Ground-state bootstrap of two coupled Kerr oscillators with one- and two-photon driving

Bosonic modes a and b have, with no cut-off on the number of quanta,
  H = a†²a² − 3a†a − 0.5(a† + a) + 2b†²b² − 4b†b − (b†² + b²) + 0.5(a†b + b†a).
Bound its lowest eigenvalue E₀ on both sides.

Bounds, including derived ones, are rounded outwards (lower ones down, upper ones up). Widths and growth factors come from the printed numbers.

Means are taken in a ground state, averaged over complex conjugation, so they are real. The equations of motion are
  [a, H] = 2a†a² − 3a + 0.5b − 0.5
  [b, H] = 4b†b² + 0.5a − 2b† − 4b
Stationarity, ⟨[O, H]⟩ = 0, gives
  O = a: 2⟨a†a²⟩ − 3⟨a⟩ + 0.5⟨b⟩ − 0.5 = 0
  O = b: 4⟨b†b²⟩ + 0.5⟨a⟩ − 6⟨b⟩ = 0
  O = a²: 4⟨a†a³⟩ − 4⟨a²⟩ + ⟨ab⟩ − ⟨a⟩ = 0
  O = a†b: −2⟨a†b†a²⟩ + 4⟨b†²ab⟩ + 0.5⟨a†a⟩ − 2⟨ab⟩ − ⟨b†a⟩ − 0.5⟨b†b⟩ + 0.5⟨b⟩ = 0
  O = ab: 2⟨a†a²b⟩ + 4⟨b†ab²⟩ + 0.5⟨a²⟩ − 7⟨ab⟩ − 2⟨b†a⟩ + 0.5⟨b²⟩ − 0.5⟨b⟩ = 0
No operator lowers the ground energy, so ⟨O†[H, O]⟩ ≥ 0:
  O = a: −2⟨a†²a²⟩ + 3⟨a†a⟩ − 0.5⟨b†a⟩ + 0.5⟨a⟩ ≥ 0
  O = a†: 2⟨a†²a²⟩ + ⟨a†a⟩ + 0.5⟨b†a⟩ − 0.5⟨a⟩ − 3 ≥ 0
  O = b: −4⟨b†²b²⟩ − 0.5⟨b†a⟩ + 2⟨b²⟩ + 4⟨b†b⟩ ≥ 0
  O = b†: 4⟨b†²b²⟩ + 0.5⟨b†a⟩ − 2⟨b²⟩ + 4⟨b†b⟩ − 4 ≥ 0
  O = a†a: −0.5⟨b†a⟩ + 0.5⟨a⟩ ≥ 0
  O = a†b: 2⟨a†²b†a²b⟩ − 4⟨a†b†²ab²⟩ − 0.5⟨a†b†a²⟩ + 2⟨a†ab²⟩ + 5⟨a†b†ab⟩ + 0.5⟨b†²ab⟩ − 4⟨b†²b²⟩ − 0.5⟨b†ab⟩ − 0.5⟨b†a⟩ + 2⟨b²⟩ + ⟨b†b⟩ ≥ 0

By themselves, squares O†O with O above degree 2 add nothing, since their leading terms can't cancel. They count in the rows that impose both ⟨O†O⟩ ≥ 0 and ⟨O†[H, O]⟩ ≥ 0. The table has the least and greatest ⟨H⟩ that the constraints allow, for all O up to a degree, from exactly checked semidefinite duals. The width between them is relative to 2.03, the best upper bound's gain over the best coherent state, whose energy is about −9.695.

constraints | free moments | lower | upper | width | seconds
squares only | 37 | −11.91 | none | — | 0.04
both, degree 2 | 51 | −11.86 | −3.71 | 4.0 | 0.1
both, degree 3 | 120 | −11.737 | −9.06 | 1.3 | 2
both, degree 4 | 228 | −11.72577923 | −10.08 | 0.81 | 24

A trial state with 30 oscillator states a mode gives E₀ ≤ −11.72577902. With constraints left out at degree 3, each bound's distance from the opposite end of the best interval, [−11.72577923, −11.72577902], grows by the factor in brackets:

restriction | lower | upper
O above degree 2 only annihilates | −11.799 (×6.5) | −4.21 (×2.8)
O above degree 2 has at most one creation operator | −11.772 (×4.1) | −5.23 (×2.4)
no O above degree 2 mixes modes | −11.762 (×3.2) | −8.54 (×1.2)
⟨O†[H, O]⟩ ≥ 0 only to degree 2, stationarity kept | −11.748 (×2.0) | −5.50 (×2.3)
⟨O†O⟩ only to degree 2 | −11.795 (×6.2) | −8.81 (×1.1)

With ⟨H⟩ at most the trial state's energy, the constraints bound other means, beside uncertified values.

mean of | certified at degree 3 | an optimum with squares only
a†a | [2.273, 2.303] | 2.28
b†b | [1.844, 1.890] | 1.90
a†²a² | [3.47, 3.58] | 3.42
a† + a | [2.585, 2.676] | 2.51
a†² + a² | [2.29, 2.42] | 2.23
a†b + b†a | [−3.61, −3.43] | −3.35
a†b† + ab | [−3.31, −3.10] | −3.03
a†b†ab | [4.12, 4.25] | 4.25

The best coherent state, rounded to a = 1.4 and b = −1.3, gives E₀ ≤ −9.686. On the Fock states |2, 1⟩, |2, 2⟩, |2, 3⟩, |3, 1⟩, |3, 2⟩,
  H = [−8, 0, −√6, −0.5√3, 0; 0, −8, 0, 0.5√6, −0.5√3; −√6, 0, −4, 0, 1.5; −0.5√3, 0.5√6, 0, −7, 0; 0, −0.5√3, 1.5, 0, −7],
and the vector (1, −0.61, 0.54, 0.57, −0.48) gives E₀ ≤ −9.8. The ratio ⟨a†²a²⟩/⟨a†a⟩² is in [0.654, 0.693], so the number distribution is narrower than Poisson's.